An electron in a layer with an electric field and a Neumann wall: Temple and Lehmann bounds

In effective atomic units, H = −½ d²/dz² − z acts in the 1D continuum region 0 < z < 3, with ∂ψ/∂z = 0 at z = 0 and ψ = 0 at z = 3. The electric force is 1, towards the right wall. Enclose E, the second level.

Bounds, including intermediate ones, are rounded outwards (lower ones down, upper ones up). Gaps and percentages come from the printed numbers.

If E < ρ ≤ E₃, the third level, then (H − E)(H − ρ) ≥ 0. That gives Temple's E ≥ ⟨H⟩ − variance/(ρ − ⟨H⟩) whenever ⟨H⟩ < ρ. Since −z ≥ −3, and the third level without it is at least 3.426, E₃ ≥ 0.4260. For a higher floor, a polynomial with two nodes whose local energy Hψ/ψ is proved to exceed 2.01 shows that E₃ does too. Rounding down, take ρ = 2.

Put z = 3x and write ψ = f(x). On 0 < x < 1,
  Hf = [−f″ − 54x f]/18.
The measure is dx, and f needs f′(0) = 0 and f(1) = 0. The first four basis functions are
  f₁ = 1 − x²,  Hf₁ = 1/9 − 3x + 3x³
  f₂ = x² − x³,  Hf₂ = −1/9 + (1/3)x − 3x³ + 3x⁴
  f₃ = x³ − x⁴,  Hf₃ = −(1/3)x + (2/3)x² − 3x⁴ + 3x⁵
  f₄ = x⁴ − x⁵,  Hf₄ = −(2/3)x² + (10/9)x³ − 3x⁵ + 3x⁶
i, j | ⟨fᵢ, fⱼ⟩ | ⟨fᵢ, Hfⱼ⟩ | ⟨Hfᵢ, Hfⱼ⟩
1, 1 | 8/15 | −23/54 | 3013/5670
1, 2 | 1/20 | −131/1890 | 1787/22680
2, 2 | 1/105 | −79/7560 | 167/11340
1, 3 | 11/420 | −103/2520 | 1157/22680
2, 3 | 1/168 | −2/315 | 47/4536
3, 3 | 1/252 | −1/280 | 191/20790
1, 4 | 13/840 | −197/7560 | 797/22680
2, 4 | 1/252 | −31/7560 | 2171/249480
3, 4 | 1/360 | −29/13860 | 2291/249480
4, 4 | 1/495 | −127/124740 | 4181/405405

The 2×2 secular equation 1365ε² + 1428ε − 187 = 0 has roots −1.1638 and 0.11771 (rounded up), so E ≤ 0.11771. Lehmann's vector, which maximizes the Temple bound, is near
  f = f₁ − 6f₂ = 1 − 7x² + 6x³,
  Hf = 7/9 − 5x + 21x³ − 18x⁴,
with ⟨H⟩ = 28/261 ≈ 0.107 and variance 0.4087. Subtracting 0.4087/1.893 ≈ 0.216 gives E ≥ −0.109.
The 3×3 secular equation 19008ε³ − 22680ε² − 48636ε + 4085 = 0 has roots −1.1638, 0.081131 and 2.2760 (rounded up), so E ≤ 0.081131. Lehmann's vector is near
  f = f₁ − 9f₂ + 5f₃ = 1 − 10x² + 14x³ − 5x⁴,
  Hf = 10/9 − (23/3)x + (10/3)x² + 30x³ − 42x⁴ + 15x⁵,
with ⟨H⟩ = 92/435 ≈ 0.211 and variance 0.4474. Subtracting 0.4474/1.789 ≈ 0.250 gives E ≥ −0.039.
The 4×4 secular equation 343035ε⁴ − 2588256ε³ + 1565640ε² + 5722092ε − 251218 = 0 has roots −1.1713, 0.043425, 2.2371 and 6.4361 (rounded up), so E ≤ 0.043425. Lehmann's vector is near
  f = f₁ − f₂ − 18f₃ + 14f₄ = 1 − 2x² − 17x³ + 32x⁴ − 14x⁵,
  Hf = 2/9 + (8/3)x − (64/3)x² + (194/9)x³ + 51x⁴ − 96x⁵ + 42x⁶,
with ⟨H⟩ = 1003/11340 ≈ 0.0884 and variance 0.1023. Subtracting 0.1023/1.912 ≈ 0.0535 gives E ≥ 0.0349.

More polynomials close the gap, which is given relative to Δ = E₃ − E ≈ 1.98:
functions | Ritz upper | Temple with Ritz's vector | Lehmann lower | gap/Δ | seconds
2 | 0.12 | −0.12 | −0.11 | 0.12 | 0.003
3 | 0.09 | −0.33 | −0.03 | 0.061 | 0.003
4 | 0.0435 | −0.0106 | 0.0353 | 0.0041 | 0.007
5 | 0.0368 | 0.0325 | 0.0357 | 5.6e-4 | 0.006
7 | 0.036690 | 0.036621 | 0.036657 | 1.7e-5 | 0.009
9 | 0.03668700 | 0.03668550 | 0.03668641 | 3.0e-7 | 0.01
12 | 0.036686974905 | 0.036686974761 | 0.036686974855 | 2.5e-11 | 0.02

The lower bound that each floor gives, with four functions:
floor | ρ | Lehmann
potential's minimum | 0.426 | −0.08870
local energy | 2.01 | 0.03565
At ρ = 2, raising the lower bound from 0.0353 to 0.036686974855 closes 17% of the 4-function gap.

Local-energy bounds on the same level as the outer wall moves:
outer wall's z | lower | upper
2.1 | 1.5663 | 1.5664
2.7 | 0.3911 | 0.3912
3 | 0.0366 | 0.0367
3.9 | −0.7333 | −0.7332
The level crosses zero between z = 3 and 3.9.